Boundary terms in a cluster bound for the Hubbard model on the honeycomb lattice at n = 3/4

Spin-½ electrons move on an infinite two-dimensional lattice with sites A and B in each cell. Each cell's bonds, with the far end's cell offset in brackets, are A–B, B–A(1,0), B–A(0,1). Each site has three bonds.

  H = −Σ_bonds t T_ij + Σ_sites U d_i,

with T_ij = Σ_σ (c†_iσ c_jσ + h.c.), n_i = n_i↑ + n_i↓ and d_i = n_i↑ n_i↓. Here t = 1 and U = 4. There are n = 3/4 electrons per site, or 3/2 per cell, and e is the ground-state energy per site.

Take the cluster A01 B01 A02 B10 A11 B11, with sites numbered 1 to 6 in that order. Sites are named by position, so B10 is site B of cell (1,0). Which equalities between the means of equivalent operators raise its lower bound on e most, starting from equal weights?

Bounds are rounded outwards (lower ones down, upper ones up). Gaps and percentages come from the printed numbers.

Averaging a ground state over the lattice's symmetries keeps its energy and gives equivalent terms equal means. All sites are equivalent. So if a cluster operator h has the same total coefficient, for each type of term, as one cell of H − μ Σ n_i, then 2e − 1.5μ = ⟨h⟩, which is at least the lowest level λ of h over all sectors of particle number and Sᶻ. Each bound has its own best μ, and a cluster's means refer to a mixture of the lowest states of h with the right density. The cluster has the bonds 12 23 25 45 56. Equal weights give
  h = −0.6(T_12 + T_23 + T_25 + T_45 + T_56) + (4/3)(d_1 + d_2 + d_3 + d_4 + d_5 + d_6) − μ[(1/3)(n_1 + n_2 + n_3 + n_4 + n_5 + n_6)],
and e ≥ −1.3697 at μ ≈ 0.86. The largest sector has 400 states. Some of the means that should agree are (uncertified)
  d_1 0.043, d_2 0.139;
  T_12 1.224, T_25 0.665;
  n_1 0.689, n_2 0.872.

Upper bounds come from trial states. Uncorrelated sites, filled at random so as to minimize just the on-site terms, have energy 0. A Hartree–Fock state in a doubled cell (local spins up to 0.15, hardly any net spin) gives e ≤ −0.8500. Separate strips holding 11/12 of the bonds, in matrix-product states of bond dimension 120, give e ≤ −0.9092. A gap is the distance from a lower bound to −0.9092, relative to the energy 0.9092 gained over the uncorrelated sites.

If operators F and G are equivalent in the lattice, a multiple of F − G may be added to h, and the best one forces ⟨F⟩ = ⟨G⟩. Below, operators are averaged over the permutations generated by (4 6), (1 3) and (1 4)(2 5)(3 6). We write S_i for the spin at i, X_ij = Σ_σ (c†_iσ c_jσ + h.c.) n_i,−σ, S_ij = ½ c†_i σ c_j + h.c. (σ being the Pauli matrices) and R_kij = c†_k↑ c†_k↓ (c_i↓ c_j↑ + c_j↓ c_i↑) + h.c. For the five types of operator whose means disagree most, among simple ones on up to three orbitals, imposing just the most violated relation gives
  T_13 − T_15, with mean 0.687: e ≥ −1.2980;
  n_2 T_46 − n_1 T_35, with mean 0.640: e ≥ −1.3007;
  n_2 T_45 − n_1 T_25, with mean 0.613: e ≥ −1.3049;
  T_12 − T_25, with mean 0.559: e ≥ −1.3252;
  n_2 T_13 − n_2 T_15, with mean 0.491: e ≥ −1.3075.
Each step below makes such trials and keeps the best, reoptimizing all coefficients. An arrow is a translation, and ~ another symmetry.
step | F | G | their sites | ⟨F⟩, ⟨G⟩ before | both after | lower bound | its rise as a share of the starting gap
1 | T_13 | T_15 | A01 A02 ~ A01 A11 | 0.756, 0.069 | 0.246 | −1.2980 | 16%
2 | d_2 T_45 | d_1 T_25 | B01 B10 A11 ~ A01 B01 A11 | 0.107, 0.006 | 0.033 | −1.2145 | 18%
3 | S_2·S_45 | S_1·S_23 | B01 B10 A11 ~ A01 B01 A02 | −0.082, −0.164 | −0.094 | −1.2052 | 2.0%
4 | n_1 T_25 | n_2 T_45 | A01 B01 A11 ~ B01 B10 A11 | 0.721, 0.593 | 0.647 | −1.2005 | 1.0%
5 | T_12 | T_25 | A01 B01 ~ B01 A11 | 0.965, 0.878 | 0.954 | −1.1941 | 1.4%
6 | n_1 n_2 n_5 | n_1 n_2 n_3 | A01 B01 A11 ~ A01 B01 A02 | 0.283, 0.202 | 0.280 | −1.1876 | 1.4%
7 | X_25 | X_12 | B01 A11 ~ A01 B01 | 0.317, 0.284 | 0.300 | −1.1861 | 0.3%
8 | X_13 | X_15 | A01 A02 ~ A01 A11 | 0.151, 0.111 | 0.128 | −1.1842 | 0.4%
9 | S_1·S_35 | S_2·S_46 | A01 A02 A11 ~ B01 B10 B11 | 0.018, −0.024 | −0.004 | −1.1823 | 0.4%
10 | R_215 | R_213 | B01 A01 A11 ~ B01 A01 A02 | 0.177, 0.159 | 0.170 | −1.1804 | 0.4%
11 | X_15 | X_24 | A01 A11 ~ B01 B10 | 0.122, 0.108 | 0.114 | −1.1792 | 0.3%
12 | d_2 | d_1 | B01 ~ A01 | 0.068, 0.054 | 0.062 | −1.1694 | 2.1%

At step 2 the largest mismatch, 0.200 between X_21 and X_12, would have gained 0.0484, against 0.0835 for the one kept. Steps 1, 2, 3, 4, 6, 7, 8, 9, 10 and 11 bring in operators that h did not contain. Rounded to three decimals, the final certificate, at μ = 0.248, adds to h
  0.102(T_13 − T_15) + 0.815(d_2 T_45 − d_1 T_25) + 0.348(S_2·S_45 − S_1·S_23) + 0.374(n_1 T_25 − n_2 T_45) + 0.577(T_12 − T_25) + 0.002(n_1 n_2 n_5 − n_1 n_2 n_3) + 0.131(X_25 − X_12) + 0.348(X_13 − X_15) + 0.09(S_1·S_35 − S_2·S_46) + 0.519(R_215 − R_213) + 0.727(X_15 − X_24) + 3.096(d_2 − d_1).
With 0, 1, 2, … electrons the lowest levels are about 0.00, −1.56, −2.65, −2.703, −2.711, −2.711, −2.711, −2.698, −2.62, −1.52, −0.20, 3.01, 7.01. The proved minimum gives e ≥ [−2.7112 + 0.248 × 1.5]/2 = −1.1696. A separate certificate, not shown, has less rounded coefficients, and its own minimum over all particle numbers gives −1.1694.

Optimizing the weights of H's terms imposes 3 relations and gives −1.2378. Whole families, with P_ij = c†_i↑ c†_i↓ c_j↓ c_j↑ + h.c. and Y_ij = Σ_σ (c†_iσ c_jσ + h.c.)(n_i,−σ − n_j,−σ)², add to that:
family | more relations | lower bound | share of that gap closed
+ n_k T_ij | 4 | −1.1826 | 17%
+ T_ij | 1 | −1.1876 | 15%
+ R_kij | 4 | −1.1935 | 13%
+ n_k S_i·S_j | 4 | −1.1943 | 13%
+ d_k T_ij | 4 | −1.1986 | 12%
+ Y_ij | 2 | −1.2014 | 11%
+ S_k·S_ij | 4 | −1.2026 | 11%
+ X_ij | 4 | −1.2045 | 10%
+ S_i·S_j | 2 | −1.2125 | 7.7%
+ d_k S_i·S_j | 4 | −1.2174 | 6.2%
+ P_ij | 2 | −1.2277 | 3.1%
+ n_i n_j | 2 | −1.2283 | 2.9%
+ n_i d_j | 4 | −1.2297 | 2.5%
+ d_i d_j | 2 | −1.2350 | 0.9%
+ n_k n_i n_j | 1 | −1.2357 | 0.6%
+ the families on up to two orbitals together | 19 | −1.1661 | 22%
+ the families on up to three orbitals together | 44 | −1.1608 | 23%
The first eight families' largest mismatches at the optimized weights are n_2 T_46 0.647 against n_1 T_35 0.105; T_13 0.889 against T_15 0.237; R_123 0.204 against R_125 0.065; n_1 S_3·S_5 −0.00002 against n_2 S_4·S_6 −0.093; d_2 T_46 0.058 against d_1 T_35 −0.006; Y_13 0.466 against Y_15 0.108; S_1·S_25 −0.071 against S_1·S_23 −0.240; X_13 0.289 against X_24 0.087.
The last row took 2 s from a warm start, and the twelve chosen relations reach 96% of its gain over their starting point.

The gap 0.2516 of the best bound splits among the terms of H by the difference of their uncertified means:
term | coefficient per site | mean in the bound | in the best trial state | part of the gap
d_i | 4 | 0.06478 | 0.05963 | −0.0206
T_ij | −1.5 | 0.94656 | 0.76515 | 0.2721
These approximate parts add up to 0.2515.

Result: −1.1608 ≤ e ≤ −0.9092, a gap of 28%. The lower bound comes from adding the families on up to three orbitals together, by a separate certificate that is not shown. The best mean-field energy found, −0.8500, is too high by 0.0592 to 0.3108.